How low can the lattice energy of rigid-ion Mg₃N₂ be, over all crystal structures?

Ions are modelled as classical hard spheres with central point charges: Mg²⁺ of radius 0.7 Å and N³⁻ of radius 1.45 Å. Two ions that don't overlap have the energy Z_i Z_j/r, with r in Å, so the unit is e²/(4πε₀ Å), about 14.4 eV. The radii only define a model, which needn't reproduce a real compound. Bound E₀, the infimum of the Ewald energy per formula unit over all periodic arrangements with the composition Mg₃N₂, at any density and with any cell.

Bounds are rounded outwards (lower ones down, upper ones up). Gaps and the bounds on M come from the printed energy bounds.

Onsager spreads each charge over its ion's surface. By Newton's theorem no pair energy changes, and the total with the self-energies Z²/(2R) is a nonnegative field energy. So E₀ ≥ −(12/0.7 + 18/1.45)/2 ≈ −(17.1429 + 12.4138)/2 ≥ −14.78. Shells of like sign may overlap, since that only lowers their repulsion. So the cations' shells can grow by δ if the anions' shrink by δ. The best δ solves 12/(0.7 + δ)² = 18/(1.45 − δ)², and δ = 0.27 gives E₀ ≥ −(12/0.97 + 18/1.18)/2 ≈ −(12.3711 + 15.2542)/2 ≥ −13.82.

The contact distances are Mg–Mg 1.4, Mg–N 2.15, N–N 2.9, and the radius ratio is 0.48. Each structure type (or its antitype) below has its free parameters tuned within a range and is shrunk until ions touch. Only the nearest shells are listed.
type | N around Mg | touching, to 0.5% | volume (Å³) | E, at most
corundum (c/a = 2.62) | 4 at 2.15, 2 at 3.62 | Mg–N | 61.0 | −11.640
La₂O₃ (c/a = 1.35) | 2.67 at 2.15, 2 at 2.30 | Mg–N, N–N | 53.2 | −11.467
The first is R-3c (hexagonal axes) with a = 5.445 and c/a = 2.618, N at (0, 0, 0.354), Mg at (0.286, 0, 1/4).
The corundum type lies 2.18 above the better smearing bound. No shells overlap in it, so all of that is field energy.

More generally, replace each pair energy by a smooth h_ij(r) that is no larger beyond contact. If the matrix of Fourier transforms ĥ_ij(k) is positive semidefinite, the sum of h over all pairs and self-pairs is a sum of squares over k, so E₀ ≥ −[3h_MgMg(0) + 2h_NN(0)]/2. A semidefinite program takes h_ij as a Gaussian-smoothed pair energy plus a polynomial in r² times a Gaussian, and interval arithmetic verifies it. Its dual is the relaxed optimum, a set of neighbour shells (uncertified, and counted only above 0.02 neighbours) that no crystal need have. Gaps are relative to the best lattice energy found.
method | N touching Mg | h_MgMg(0), h_NN(0) | lower bound | gap | seconds (per Gaussian width)
ionic radii | – | 5.714, 6.207 | −14.78 | 27% | –
shifted radii | – | 4.124, 7.627 | −13.82 | 19% | –
degree 3 | 6.53 | 3.612, 7.105 | −12.523 | 7.6% | 0.2
degree 7 | 6.13 | 3.639, 6.895 | −12.354 | 6.1% | 0.2
degree 15 | 6.05 | 3.6473, 6.8635 | −12.335 | 6.0% | 0.5
degree 23 | 6.05 | 3.647, 6.863 | −12.334 | 6.0% | 0.9
So −12.334 ≤ E₀ ≤ −11.640.

nearest shells | relaxed optimum | corundum type
Mg around Mg | 9.48 at 2.55, 17.4 at 3.89 | 2 at 2.70, 2 at 2.88
N around Mg | 6.05 at 2.15, 17 at 4.10 | 4 at 2.15, 2 at 3.62
N around N | 11.2 at 3.03, 9.17 at 4.29 | 1 at 2.96, 3 at 3.20
Without the hard cores between like charges, the gap grows by less than a hundredth of itself.

Write E = −6M/2.15, so that M is the Madelung constant at the contact distance. The corundum type has M ≥ 4.171, and no arrangement of these ions has M > 4.420.